Diffusion coefficient of an exclusion process with neighbour-dependent hopping

Each site of an infinite chain is empty (0) or holds a particle (1). Strings of adjacent sites change at these rates:
0100 ⇌ 0010: 2 both ways
1100 ⇌ 1010: 10 both ways
1101 ⇌ 1011: 1 both ways
In equilibrium the sites are independent, and 0, 1 have probabilities 2/3, 1/3. Particles are conserved, so there is no gap: if nothing else is conserved, hydrodynamics predicts that a wave of small wave number k relaxes at the rate Dk². Bound the Green–Kubo coefficient D.

Bounds are rounded outwards (lower ones down, upper ones up). Percentages come from the printed bounds, and the one after “at least” is rounded down.

The density is 1/3, and the particle number's variance per site is χ = 2/9. By the Varadhan–Spohn formula, Dχ is the infimum of ΣPc(d + δG)². The sum is over the forward moves, of probability P, rate c and particle displacement d, and δG is the change in any weighted count G of local patterns. G = 0 gives Dχ ≤ (8/81)(2) + (4/81)(10) + (2/81) = 58/81, so D ≤ 29/9.

Upper bounds. Let N count a pattern, with * for any site. Scaling one count optimally removes b²/A, where b = ΣPc·d·δG and A = ΣPc·δG². For G = N(11), the flux Pc splits by (d, δG) as (1, −1): 40/81, (1, 0): 2/9. The best distinct gains from a pattern of up to 4 sites that contains no 0, alone or less its mirror image:
G | b | A | D ≤
N(11) | −40/81 | 40/81 | 1.000
N(1*1) | 40/81 | 592/729 | 1.871
N(111) | −40/243 | 128/729 | 2.528
N(11*1) | 56/729 | 320/2187 | 3.041
N(1111) | −40/729 | 392/6561 | 2.996
N(1*11) − N(11*1) | −112/729 | 2288/6561 | 2.918
Together, N(11) and N(1*11) − N(11*1) have A = [[3240,1440], [1440,2288]]/6561 and b = (−40/81, −112/729). The weights −A⁻¹b = (115/103, −27/103) remove b·A⁻¹b, and give D ≤ 0.9224.

Lower bounds. Take other reversible rates a, of either sign, on the same moves, such that forward minus backward rates in a window equal h(window less its last site) − h(window less its first). Then ΣPa·δG = 0 for every G, and Cauchy–Schwarz gives Dχ ≥ (ΣPad)²/Σ(Pa²/c).
With each rule padded to 4 sites, take a = 1 for 0100→0010, −1 for 1101→1011, and otherwise 0. Then h = [*1*] − [*11] + [1*1] − [11*], where brackets test a pattern. So Dχ ≥ (2/27)²/(2/27), and D ≥ 1/3.

Optimizing over all patterns, or all such rates, within a window:
sites | independent choices of a | D ≥ | D ≤ | seconds
2 | – | – | 1.000 | <0.01
3 | – | – | 1.000 | <0.01
4 | 1 | 0.3333 | 0.8344 | <0.01
5 | – | – | 0.8157 | <0.01
6 | 1 | 0.3333 | 0.7436 | 0.03
7 | – | – | 0.7198 | 0.1
8 | 3 | 0.4205 | 0.6852 | 0.7
10 | 11 | 0.4328 | – | 1

So 0.4328 ≤ D ≤ 0.6852, a width of 37% of the upper bound. The uncorrelated estimate G = 0 is too high by at least 370%. With the same rates at other densities (a on 8 sites, G on 7):
density | bound from G = 0 | D ≥ | D ≤
1/19 | 2.297 | 1.786 | 1.788
1/7 | 2.715 | 1.388 | 1.419
3/5 | 3.080 | 0.1113 | 0.3620
9/11 | 2.224 | 0.6172 | 0.6384